An entropy bound for a polygonal well

A particle in the plane has H = −∇² + N² (ħ²/2m = 1), where N = max[−2x, −x − 3y, 3x − 3y, x, y]. Enclose its lowest energy E₀.

Bounds are rounded outwards (lower ones down, upper ones up). Percentage gaps come from the rounded numbers as printed.

Cut the polygon N ≤ 1 into triangles from the origin. The polygon's sides are
  −2x = 1 from (−1/2, 1) to (−1/2, −1/6): area 7/24, |∇N|² = 4
  −x − 3y = 1 from (−1/2, −1/6) to (0, −1/3): area 1/12, |∇N|² = 10
  3x − 3y = 1 from (0, −1/3) to (1, 2/3): area 1/6, |∇N|² = 18
  x = 1 from (1, 2/3) to (1, 1): area 1/6, |∇N|² = 1
  y = 1 from (1, 1) to (−1/2, 1): area 3/4, |∇N|² = 1
So its area is A = 7/24 + 1/12 + 1/6 + 1/6 + 3/4 = 35/24, and |∇N|² has the mean μ = (7/6 + 5/6 + 3 + 1/6 + 3/4)/(35/24) = 142/35.

The logarithmic Sobolev inequality and Gibbs's principle give βE₀ ≥ 2 + ln(πβ/Z) for every β > 0, where Z = ∫exp(−βN²) = A/β. The best β makes the right side 2. The logarithmic Sobolev bound is E₀ ≥ 2√(π/A) = 2√(24π/35) = 4√210·√π/35 > 2.93.

The state exp(−aN²/2) has the energy μa + 1/a. The best width of the trial state gives E₀ ≤ 2√μ = 2√(142/35) = 2√4970/35 < 4.03.

So 2.93 ≤ E₀ ≤ 4.03, a gap of 27% of the upper bound. A grid gives about 3.21 (uncertified).